Frustrating spins 5/2 on a fan of 4 triangles

All 6 sites have spin s = 5/2. H = Σ J Sᵢ·Sⱼ over 9 bonds:
J = 3 on 1–6, 3–6, 5–6
J = 1 on 2–6, 4–6
J = x on 1–2, 2–3, 3–4, 4–5
As x rises from 0, bound the first point x* at which the ground state's total spin changes.

Bounds are rounded outwards (lower ones down, upper ones up), and the intercepts and slopes of the states' lines are rounded up. Percentages come from the printed bounds.

Write H = A + xB. For x ≤ 0, Lieb–Mattis applies to the sublattices {1…5} and {6}, of spins 5×5/2 = 25/2 and 5/2, so S = 10. Let E be the lowest energy with S = 10, and F that of the other 15 sectors. Certified diagonalization (0.5 s) gives, at x = 0:
S | multiplets | energy ≥ | slope ⟨B⟩ ≤
6 | 505 | −66.006 | 4.905
7 | 405 | −68.287 | 9.828
8 | 300 | −70.590 | 14.766
9 | 204 | −72.911 | 19.716
10 | 126 | −75.248 | 24.674
11 | 70 | −51.741 | 24.470
12 | 35 | −25.653 | 24.402
13 | 15 | 3.087 | 24.472
The 8 sectors left out have energy ≥ −63.751.

Split B into solvable pieces, with S(…) summing spins:
  S₂·S(1,3) ≥ −(5/2)×(5 + 1) = −15; likewise S₄·S(3,5)
So B ≥ −2×15 = −30. By Weyl, F ≥ −72.911 − 30x while E's state at x = 0 gives E ≤ −75.247 + 24.674x, so x* ≥ 2.336/54.674 ≥ 0.0427.

E and F are concave, so they lie above their chords and below their states' lines ⟨A⟩ + x⟨B⟩. The spin holds while one of E's lines is under F's chords, and has changed once one of F's lines is under E's chords. A coarse scan first finds the spin changed at x = 0.5, so start there.
x = 0.5: E ≥ −62.946 with line −75.204 + 24.519x, and F ≥ −65.956 (S = 4) with line −56.886 − 18.138x.
  −75.247 + 24.674x minus F's chord is −2.336 at 0 and 3.046 at 0.5, so x* ≥ 0.5×2.336/5.382 ≥ 0.21.
  −56.886 − 18.138x minus E's chord is 18.362 at 0 and −3.009 at 0.5, so x* ≤ 0.5×18.362/21.371 ≤ 0.43.
x = 0.3: E ≥ −67.857 with line −75.234 + 24.592x, and F ≥ −67.116 (S = 9) with line −71.776 + 15.536x.
  [0, 0.3] is safe: at worst, at 0.3, −67.856 < −67.116.
  −75.234 + 24.592x minus F's chord is −0.7404 at 0.3 and 3.018 at 0.5, so x* ≥ 0.3 + 0.2×0.7404/3.7584 ≥ 0.339.
  −71.776 + 15.536x minus E's chord is 0.7418 at 0.3 and −1.062 at 0.5, so x* ≤ 0.3 + 0.2×0.7418/1.8038 ≤ 0.383.
x = 0.4: E ≥ −65.4 with line −75.221 + 24.558x, and F ≥ −65.569 (S = 9) with line −71.732 + 15.411x.
  −75.234 + 24.592x minus F's chord is −0.7404 at 0.3 and 0.1718 at 0.4, so x* ≥ 0.3 + 0.1×0.7404/0.9122 ≥ 0.3811.
  −71.732 + 15.411x minus E's chord is 0.7483 at 0.3 and −0.1676 at 0.4, so x* ≤ 0.3 + 0.1×0.7483/0.9159 ≤ 0.3818.

So 0.3811 ≤ x* ≤ 0.3818. The width is 0.18% of the lower end, and Weyl's bound reached 11% of that end. Classical spins start to cant near 0.398. Further diagonalization finds a ground state with S = 9 at x = 0.383; S = 4 at x = 0.5; S = 0 at x = 1, 1.5, 2, 3, 5 and 10.